A lower bound worked in full for H₂BSiH₂⁻ with Si–H3 at 2.6 Å, (4e, 4o)

The model geometry is planar C2v, with these bond lengths in Å: B–Si 1.87; B–H1, B–H2 1.22; Si–H3, Si–H4 1.51. Angles: H1–B–Si 121°, H3–Si–B 127°. From there Si–H3 is set to 2.6 Å, the pieces moving rigidly. H is the Coulomb Hamiltonian of 4 electrons in the 4 natural orbitals of a ¹A′ CASSCF/cc-pVDZ solution, with 10 inner orbitals (9 a′, 1 a″) kept full.

Orbitals (Cs labels; main atomic weights):
1 (a″): π(B–Si); Si 3p 64%, B 2p 35%
2 (a′): σ(Si–H3); H3 1s 61%, Si 3p 29%
3 (a′): σ*(Si–H3); Si 3p 42%, H3 1s 38%
4 (a″): π*(B–Si); B 2p 60%, Si 3p 35%

With E_pq = Σ_σ a†_pσ a_qσ, and leaving out the constant energy of the nuclei and inner orbitals, H = Σ h_pq E_pq + ½ Σ (pq|rs)(E_pq E_rs − δ_qr E_ps). The integrals below, rounded to whole millihartrees (mEh), define this finite model, whose lower bounds say nothing about the continuum. Those not related to them by permutation symmetry are zero.
h₁₁ = −772, h₂₂ = −984, h₃₃ = −827, h₄₄ = −585, h₁₄ = −87, h₂₃ = −5
(11|11) = 312, (22|22) = 417, (33|33) = 404, (44|44) = 316, (11|22) = 203, (11|33) = 233, (11|44) = 300, (22|33) = 396, (22|44) = 200, (33|44) = 230
(12|12) = 6, (13|13) = 10, (14|14) = 79, (23|23) = 137, (24|24) = 8, (34|34) = 15
(11|14) = 2, (11|23) = 54, (12|13) = 8, (12|24) = 6, (12|34) = 8, (13|24) = 8, (13|34) = 10, (14|22) = 43, (14|23) = 14, (14|33) = 48, (14|44) = −20, (22|23) = −82, (23|33) = −51, (23|44) = 53, (24|34) = 11

Enclose its lowest singlet energy E by a trial state and a certificate short enough to check.

Energy bounds are rounded outwards (lower ones down, upper ones up), and floors on eigenvalues and the certificate's constant are rounded down. Gaps come from the printed energies.

The determinant Φ with occupations |2200⟩ has E₀ = 2h₁₁ + 2h₂₂ + (11|11) + (22|22) + 4(11|22) − 2(12|12) = −1983. These orthogonal functions have its spin:
E₃₂²Φ/2, with coupling to Φ (23|23) = 137, lies −2h₂₂ + 2h₃₃ − (22|22) + (33|33) − 4(11|22) + 4(11|33) + 2(12|12) − 2(13|13) = 413 above it
E₄₁²Φ/2, with coupling to Φ (14|14) = 79, lies −2h₁₁ + 2h₄₄ − (11|11) + (44|44) − 4(11|22) + 4(22|44) + 2(12|12) − 2(24|24) = 362 above it
E₃₁²E₄₂²Φ/4, with coupling to Φ 0
On Φ and these, H − E₀ has the lower triangle [0; 137, 413; 79, 0, 362; 0, 79, 137, 769]. The coefficients 1, −0.3, −0.21, 0.06 give E ≤ −1983 − 65.7738/1.1377 ≤ −2040.81. Full CI, which is numerically exact, gives E ≤ −2042.814, so the correlation energy E₀ − E is 59.814 mEh.

On 4 electrons, H is a sum over pairs of K = (h + h′)/3 + v, where h and h′ act on the pair's two electrons and v is their repulsion. A singlet has on average 3 singlet and 3 triplet pairs. Each costs at least K's lowest eigenvalue for its spin (the D condition). The normalized pair 11 has 2×(−772)/3 + 312 = −202.7, and 12 has (−772 − 984)/3 + 203 ± 6. Here are K's blocks, as rounded lower triangles, each with a floor on its eigenvalues that was proved by exact elimination.
Singlet 11, 14, 22, 23, 33, 44: [−202.7; −38.2, −73.3; 6.0, 8.5, −239.0; 11.3, 16.0, −118.3, −70.7; 10.0, 14.1, 137.0, −74.5, −147.3; 79.0, −69.3, 8.0, 15.6, 15.0, −74.0] ≥ −350.2
Singlet 12, 13, 24, 34: [−376.3; 60.3, −290.0; 20.0, 22.0, −315.0; 22.0, 29.0, 62.3, −225.7] ≥ −408.1
Triplet 12, 13, 24, 34: [−388.3; 44.3, −310.0; −8.0, −6.0, −331.0; −6.0, −9.0, 40.3, −255.7] ≥ −408.7
Triplet 14: at least −231.4
Triplet 23: at least −344.7
So E ≥ −3×408.1 − 3×408.7 = −2450.4, a gap of 681% of the correlation energy.

Holes give the Q condition. The full shell has the Fock elements F₁₁ = −772 + 312 + 2×203 − 6 + 2×233 − 10 + 2×300 − 79 = 917, F₂₂ = −984 + 417 + 2×203 − 6 + 2×396 − 137 + 2×200 − 8 = 880, F₃₃ = −827 + 404 + 2×233 − 10 + 2×396 − 137 + 2×230 − 15 = 1133, F₄₄ = −585 + 316 + 2×300 − 79 + 2×200 − 8 + 2×230 − 15 = 1089, F₁₄ = 61 and F₂₃ = 57, and the energy tr(h + F) = 851. Its 4 holes have −F for h and the same repulsion, and form 3 singlet and 3 triplet pairs.
Singlet 11, 14, 22, 23, 33, 44: [−299.3; −25.9, −289.7; 6.0, 8.5, −169.7; 11.3, 16.0, −142.8, −138.0; 10.0, 14.1, 137.0, −99.0, −351.3; 79.0, −57.0, 8.0, 15.6, 15.0, −410.0] ≥ −465.0
Singlet 12, 13, 24, 34: [−390.0; 43.0, −440.3; 28.7, 22.0, −448.3; 22.0, 37.7, 45.0, −495.7] ≥ −528.9
Triplet 12, 13, 24, 34: [−402.0; 27.0, −460.3; −16.7, −6.0, −464.3; −6.0, −17.7, 23.0, −525.7] ≥ −536.5
Triplet 14: at least −447.7
Triplet 23: −412.0
So E ≥ 851 − 3×528.9 − 3×536.5 = −2345.2, a gap of 506%.

Subtracting squares first does better. Let γ_pq = ⟨E_pq⟩ and Γ_pq,rs = Σ_στ ⟨a†_pσ a†_qτ a_sτ a_rσ⟩ = Γ_qp,sr = Γ_rs,pq in a real state, so that ⟨H⟩ = Σ h_pq γ_pq + ½ Σ (pr|qs) Γ_pq,rs. ‖B‖² is ⟨B†B⟩ summed over any spin components, P†_pq = a†_p↑a†_q↓ + a†_q↑a†_p↓ (one term if p = q), and σ_pq = a†_p σ a_q with Pauli's matrices.
s₁ = ‖P†₂₂ − 0.55P†₂₃ + 0.3P†₃₃‖² = 1.695 − 1.3025γ₂₂ − 0.3925γ₃₃ + 1.43γ₂₃ + 0.5Γ₂₂,₂₂ + 0.3025Γ₂₃,₂₃ + 0.3025Γ₂₃,₃₂ + 0.045Γ₃₃,₃₃ − 1.1Γ₂₂,₂₃ + 0.3Γ₂₂,₃₃ − 0.33Γ₂₃,₃₃
s₂ = ‖P†₁₁ + 0.23P†₄₄ − 0.21P†₁₄‖² = 1.1411 − 1.0441γ₁₁ − 0.097γ₄₄ + 0.5166γ₁₄ + 0.5Γ₁₁,₁₁ + 0.0441Γ₁₄,₁₄ + 0.0441Γ₁₄,₄₁ + 0.02645Γ₄₄,₄₄ − 0.42Γ₁₁,₁₄ + 0.23Γ₁₁,₄₄ − 0.0966Γ₁₄,₄₄
s₃ = ‖P†₂₃ + 0.15P†₁₁‖² = 2.0225 − 0.0225γ₁₁ − γ₂₂ − γ₃₃ + 0.01125Γ₁₁,₁₁ + Γ₂₃,₂₃ + Γ₂₃,₃₂ + 0.3Γ₁₁,₂₃
s₄ = ‖σ₂₃ − 0.32σ₃₂ + 0.16σ₁₄ − 0.11σ₄₁‖² = 0.0363γ₁₁ + 0.3072γ₂₂ + 3γ₃₃ + 0.0768γ₄₄ − 0.0754Γ₁₄,₁₄ − 0.0377Γ₁₄,₄₁ − 2.2048Γ₂₃,₂₃ − 1.1024Γ₂₃,₃₂ + 0.1056Γ₁₁,₄₄ + 0.6448Γ₁₂,₃₄ + 0.3224Γ₁₂,₄₃ − 0.7808Γ₁₃,₂₄ − 0.3904Γ₁₃,₄₂ + 1.92Γ₂₂,₃₃
s₅ = ‖E₁₄ + 0.43E₂₃ + 0.26E₄₁ + 0.23E₃₂‖² = 0.0676γ₁₁ + 0.0529γ₂₂ + 0.1849γ₃₃ + γ₄₄ + 1.0676Γ₁₄,₄₁ + 0.2378Γ₂₃,₃₂ + 0.52Γ₁₁,₄₄ + 0.6836Γ₁₂,₄₃ + 0.9796Γ₁₃,₄₂ + 0.1978Γ₂₂,₃₃
s₆ = ‖P†₁₂ + 0.89P†₁₃ + 0.65P†₂₄ + 0.21P†₃₄‖² = 4.5174 − 1.7921γ₁₁ − 1.4225γ₂₂ − 0.8362γ₃₃ − 0.4666γ₄₄ − 1.6738γ₁₄ − 2.053γ₂₃ + Γ₁₂,₁₂ + Γ₁₂,₂₁ + 0.7921Γ₁₃,₁₃ + 0.7921Γ₁₃,₃₁ + 0.4225Γ₂₄,₂₄ + 0.4225Γ₂₄,₄₂ + 0.0441Γ₃₄,₃₄ + 0.0441Γ₃₄,₄₃ + 1.78Γ₁₂,₁₃ + 1.3Γ₁₂,₂₄ + 1.78Γ₁₂,₃₁ + 0.42Γ₁₂,₃₄ + 1.3Γ₁₂,₄₂ + 0.42Γ₁₂,₄₃ + 1.157Γ₁₃,₂₄ + 0.3738Γ₁₃,₃₄ + 1.157Γ₁₃,₄₂ + 0.3738Γ₁₃,₄₃ + 0.273Γ₂₄,₃₄ + 0.273Γ₂₄,₄₃
s₇ = ‖P†₁₁ + 0.76P†₂₂‖² = 1.5776 − γ₁₁ − 0.5776γ₂₂ + 0.5Γ₁₁,₁₁ + 0.2888Γ₂₂,₂₂ + 0.76Γ₁₁,₂₂
s₈ = ‖E₂₃ − 0.48E₁₄ + 0.25E₃₂ − 0.02E₄₁‖² = 0.0004γ₁₁ + 0.0625γ₂₂ + γ₃₃ + 0.2304γ₄₄ + 0.2308Γ₁₄,₄₁ + 1.0625Γ₂₃,₃₂ + 0.0192Γ₁₁,₄₄ − 0.28Γ₁₂,₄₃ − 0.97Γ₁₃,₄₂ + 0.5Γ₂₂,₃₃

In ⟨H⟩ − 196.1s₁ − 117.3s₂ − 53.2s₃ − 11s₄ − 29s₅ − 7s₆ − 2.6s₇ − 17s₈, these coefficients change:
constant: −1.695×196.1 − 1.1411×117.3 − 2.0225×53.2 − 4.5174×7 − 1.5776×2.6 ≥ −609.57
γ₁₁: −772 + 1.0441×117.3 + 0.0225×53.2 − 0.0363×11 − 0.0676×29 + 1.7921×7 + 2.6 − 0.0004×17 ≈ −635.55
γ₂₂: −984 + 1.3025×196.1 + 53.2 − 0.3072×11 − 0.0529×29 + 1.4225×7 + 0.5776×2.6 − 0.0625×17 ≈ −669.9
γ₃₃: −827 + 0.3925×196.1 + 53.2 − 3×11 − 0.1849×29 + 0.8362×7 − 17 ≈ −746.34
γ₄₄: −585 + 0.097×117.3 − 0.0768×11 − 29 + 0.4666×7 − 0.2304×17 ≈ −604.12
γ₁₄: −174 − 0.5166×117.3 + 1.6738×7 ≈ −222.88
γ₂₃: −10 − 1.43×196.1 + 2.053×7 ≈ −276.05
Γ₁₁,₁₁: 156 − 0.5×117.3 − 0.01125×53.2 − 0.5×2.6 ≈ 95.45
Γ₁₂,₁₂: 203 − 7 = 196
Γ₁₂,₂₁: 6 − 7 = −1
Γ₁₃,₁₃: 233 − 0.7921×7 ≈ 227.46
Γ₁₃,₃₁: 10 − 0.7921×7 ≈ 4.46
Γ₁₄,₁₄: 300 − 0.0441×117.3 + 0.0754×11 ≈ 295.66
Γ₁₄,₄₁: 79 − 0.0441×117.3 + 0.0377×11 − 1.0676×29 − 0.2308×17 ≈ 39.36
Γ₂₂,₂₂: 208.5 − 0.5×196.1 − 0.2888×2.6 ≈ 109.7
Γ₂₃,₂₃: 396 − 0.3025×196.1 − 53.2 + 2.2048×11 ≈ 307.73
Γ₂₃,₃₂: 137 − 0.3025×196.1 − 53.2 + 1.1024×11 − 0.2378×29 − 1.0625×17 ≈ 11.65
Γ₂₄,₂₄: 200 − 0.4225×7 ≈ 197.04
Γ₂₄,₄₂: 8 − 0.4225×7 ≈ 5.04
Γ₃₃,₃₃: 202 − 0.045×196.1 ≈ 193.18
Γ₃₄,₃₄: 230 − 0.0441×7 ≈ 229.69
Γ₃₄,₄₃: 15 − 0.0441×7 ≈ 14.69
Γ₄₄,₄₄: 158 − 0.02645×117.3 ≈ 154.9
Γ₁₁,₁₄: 4 + 0.42×117.3 ≈ 53.27
Γ₁₁,₂₂: 6 − 0.76×2.6 ≈ 4.02
Γ₁₁,₂₃: 16 − 0.3×53.2 = 0.04
Γ₁₁,₄₄: 79 − 0.23×117.3 − 0.1056×11 − 0.52×29 − 0.0192×17 ≈ 35.45
Γ₁₂,₁₃: 108 − 1.78×7 = 95.54
Γ₁₂,₂₄: 12 − 1.3×7 = 2.9
Γ₁₂,₃₁: 16 − 1.78×7 = 3.54
Γ₁₂,₃₄: 16 − 0.6448×11 − 0.42×7 ≈ 5.97
Γ₁₂,₄₂: 86 − 1.3×7 = 76.9
Γ₁₂,₄₃: 28 − 0.3224×11 − 0.6836×29 − 0.42×7 + 0.28×17 ≈ 6.45
Γ₁₃,₂₄: 16 + 0.7808×11 − 1.157×7 ≈ 16.49
Γ₁₃,₃₄: 20 − 0.3738×7 ≈ 17.38
Γ₁₃,₄₂: 28 + 0.3904×11 − 0.9796×29 − 1.157×7 + 0.97×17 ≈ 12.28
Γ₁₃,₄₃: 96 − 0.3738×7 ≈ 93.38
Γ₁₄,₄₄: −40 + 0.0966×117.3 ≈ −28.67
Γ₂₂,₂₃: −164 + 1.1×196.1 = 51.71
Γ₂₂,₃₃: 137 − 0.3×196.1 − 1.92×11 − 0.1978×29 − 0.5×17 ≈ 42.81
Γ₂₃,₃₃: −102 + 0.33×196.1 ≈ −37.29
Γ₂₄,₃₄: 106 − 0.273×7 ≈ 104.09
Γ₂₄,₄₃: 22 − 0.273×7 ≈ 20.09
Sharing each, unrounded, among its equal moments gives new integrals, and a new K.
Singlet 11, 14, 22, 23, 33, 44: [−232.80; −14.87, −78.21; 4.02, 8.49, −227.20; 0.03, 16.00, −28.50, −152.70; 10.00, 14.14, 42.81, −91.43, −111.21; 35.45, −72.81, 8.00, 15.56, 15.00, −92.95] ≥ −241.63
Singlet 12, 13, 24, 34: [−240.15; 3.53, −228.72; 2.75, 14.38, −222.59; 6.21, 18.24, 16.08, −205.77] ≥ −241.63
Triplet 12, 13, 24, 34: [−238.15; −0.01, −237.63; 0.15, 2.11, −232.67; −0.24, −0.85, −4.01, −235.15] ≥ −238.71
Triplet 14: at least −156.93
Triplet 23: at least −176.00
So E ≥ −609.57 − 3×241.63 − 3×238.71 = −2050.59, a gap of 13%, and with the short trial state −2050.59 ≤ E ≤ −2040.81.

What each square buys, with the weights optimized afresh each time:
square | E ≥ with those up to it | E ≥ with all but it
s₁ | −2147.7 | −2290
s₂ | −2142.4 | −2108.8
s₃ | −2078.5 | −2095.2
s₄ | −2071.1 | −2067.0
s₅ | −2063.1 | −2063.7
s₆ | −2053.9 | −2059.7
s₇ | −2050.9 | −2052.2
s₈ | −2048.8 | −2050.9

A semidefinite program over all squares of aa, a†a† and a†a (DQG) certifies −2044.330 (a gap of 2.5%, in 0.02 s). Adding T1 and T2′, the sums of two squares of cubic operators whose three-electron terms cancel, gives −2042.817 (a gap of 0.0050%, in 0.06 s).